The order of the levels of a sum of two powers

In the continuum in three dimensions, H = −∇² + V(r) (ħ = 1, mass ½), with V(r) = r^(3/2) + 15√r. A level's label starts with its number of radial nodes plus one. In what order do the lowest levels come, and how short a proof does each step have?

Bounds are rounded outwards (lower ones down, upper ones up), and each staircase's heights away from the curve that it bounds, sometimes with an extra margin. Gaps between levels come from the printed numbers.

At a fixed energy ε, the reduced radial function obeys w″ = Qw, with Q = ℓ(ℓ + 1)/r² + (V − ε). By Sturm's theorem its zeros count the sector's levels below ε, and raising Q can only remove zeros. So a staircase above Q can prove that one level is below ε, and a staircase below Q that the next is above. The table lists consecutive levels from a validated integration, with the running number of states, not counting spin. It then gives the uncertified kinetic energy, the gap to the next level, between the middles of their intervals and relative to the lower one's kinetic energy, a separating ε, and the fewest steps found for the two staircases, with at most 60 each and round radii.

level | E between | states | ⟨T⟩ | gap | ε | steps
1s | 16.696 and 16.697 | 1 | 3.61 | 129% | 19 | 5 + 2
1p | 21.340 and 21.341 | 4 | 4.74 | 58% | 23 | 8 + 11
2s | 24.088 and 24.089 | 5 | 5.50 | 18% | 24.6 | 24 + 13
1d | 25.057 and 25.058 | 10 | 5.70 | 40% | 26.2 | 10 + 9
2p | 27.361 and 27.362 | 13 | 6.37 | 14% | 28 | 25 + 21
1f | 28.269 and 28.270 | 20 | 6.57 | 21% | 29 | 12 + 21
3s | 29.678 and 29.679 | 21 | 7.05 | 9.1% | 30 | 49 + 37
2d | 30.319 and 30.320 | 26 | 7.19 | 12% | 30.9 | 24 + 20
1g | 31.156 and 31.157 | 35 | 7.37 | – | – | –

Three of these pairs of staircases are written out below. On a step of height ±k², let a be k times its length. Then y = w′/w becomes k(y + k tanh a)/(k + y tanh a) for +k², and k(y − k tan a)/(k + y tan a) for −k². w starts at zero, and the last step adds a zero if it's entered with y < −k. A wall is an infinitely high step, which starts w at zero or ends the count. Each row gives the radius where a step ends, its height (proved in interval arithmetic), a, the new y and the zeros so far. The proof itself uses unrounded a and y.

For 1p < 23, Q = 2/r² − 23 + 15√r + r^(3/2), and a staircase above Q must give at least one zero:
r | height | a | y | zeros
0.195 | wall | – | ∞ | 0
0.36 | 36.31 | 0.9943 | 7.937 | 0
0.53 | 1.65 | 0.2184 | 3.528 | 0
1.1 | −4.46 | 1.204 | −0.3677 | 0
1.4 | −2.57 | 0.4809 | −1.368 | 0
1.8 | 0.16 | 0.1600 | −2.852 | 0
2.8 | 7.05 | 2.655 | 3.507 | 1
∞ | wall | – | – | 1

For 2s > 23, Q = −23 + 15√r + r^(3/2), and a staircase below Q must give at most one zero:
r | height | a | y | zeros
0.145 | −23.1 | 0.6969 | 5.742 | 0
0.295 | −17.3 | 0.6239 | 1.378 | 0
0.47 | −14.7 | 0.6710 | −1.295 | 0
0.99 | −12.4 | 1.831 | 5.008 | 1
1.2 | −7.1 | 0.5596 | 1.534 | 1
1.4 | −5.3 | 0.4604 | 0.2945 | 1
1.55 | −3.6 | 0.2846 | −0.2492 | 1
1.75 | −2.4 | 0.3098 | −0.7857 | 1
2 | −0.9 | 0.2372 | −1.269 | 1
2.3 | 1 | 0.3000 | −1.551 | 1
∞ | 3.2 | – | k ≈ 1.789 | 1

For 1d < 26.2, Q = 6/r² − 26.2 + 15√r + r^(3/2), and a staircase above Q must give at least one zero:
r | height | a | y | zeros
0.35 | wall | – | ∞ | 0
0.56 | 31.87 | 1.186 | 6.808 | 0
0.73 | 4.58 | 0.3638 | 3.582 | 0
0.91 | −1.5 | 0.2205 | 1.998 | 0
1.4 | −3.73 | 0.9463 | −0.2800 | 0
1.6 | −2.85 | 0.3376 | −0.9266 | 0
1.85 | −1.52 | 0.3082 | −1.734 | 0
2.2 | 0.56 | 0.2619 | −3.794 | 0
3.2 | 6.95 | 2.636 | 2.791 | 1
∞ | wall | – | – | 1

For 2p > 26.2, Q = 2/r² − 26.2 + 15√r + r^(3/2), and a staircase below Q must give at most one zero:
r | height | a | y | zeros
0.25 | 13.42 | 0.9158 | 5.060 | 0
0.41 | −4.44 | 0.3371 | 2.347 | 0
1.4 | −9.01 | 2.972 | 3.305 | 1
1.65 | −5.78 | 0.6010 | 0.8527 | 1
1.85 | −4.08 | 0.4040 | −0.009121 | 1
2.05 | −2.7 | 0.3286 | −0.5705 | 1
2.3 | −1.32 | 0.2872 | −1.066 | 1
2.65 | 0.41 | 0.2241 | −1.462 | 1
∞ | 2.81 | – | k ≈ 1.676 | 1

For 1f < 29, Q = 12/r² − 29 + 15√r + r^(3/2), and a staircase above Q must give at least one zero:
r | height | a | y | zeros
0.5 | wall | – | ∞ | 0
0.73 | 29.97 | 1.259 | 6.434 | 0
0.9 | 6.96 | 0.4485 | 3.724 | 0
1.05 | 0.9 | 0.1423 | 2.481 | 0
1.2 | −1.66 | 0.1933 | 1.619 | 0
1.75 | −2.92 | 0.9398 | −0.3135 | 0
1.95 | −2.17 | 0.2946 | −0.8130 | 0
2.15 | −1.25 | 0.2236 | −1.279 | 0
2.4 | 0.04 | 0.05000 | −1.864 | 0
2.8 | 2.32 | 0.6093 | −3.096 | 0
3.8 | 8.48 | 2.912 | 3.534 | 1
∞ | wall | – | – | 1

For 3s > 29, Q = −29 + 15√r + r^(3/2), and a staircase below Q must give at most two zeros:
r | height | a | y | zeros
0.11 | −29.1 | 0.5934 | 7.998 | 0
0.225 | −24 | 0.5634 | 2.414 | 0
0.33 | −21.8 | 0.4902 | −0.06107 | 0
0.43 | −20.2 | 0.4494 | −2.244 | 0
0.78 | −18.9 | 1.522 | 9.548 | 1
0.93 | −15.1 | 0.5829 | 2.667 | 1
1.05 | −13.7 | 0.4442 | 0.6741 | 1
1.15 | −12.6 | 0.3550 | −0.5994 | 1
1.25 | −11.7 | 0.3421 | −1.938 | 1
1.7 | −10.9 | 1.486 | 6.909 | 2
1.85 | −7.3 | 0.4053 | 2.742 | 2
2 | −6.1 | 0.3705 | 1.246 | 2
2.1 | −5 | 0.2236 | 0.6542 | 2
2.2 | −4.3 | 0.2074 | 0.2044 | 2
2.3 | −3.5 | 0.1871 | −0.1468 | 2
2.45 | −2.8 | 0.2510 | −0.5890 | 2
2.6 | −1.7 | 0.1956 | −0.9306 | 2
2.75 | −0.7 | 0.1255 | −1.205 | 2
2.95 | 0.4 | 0.1265 | −1.481 | 2
3.3 | 1.8 | 0.4696 | −1.729 | 2
∞ | 4.2 | – | k ≈ 2.049 | 2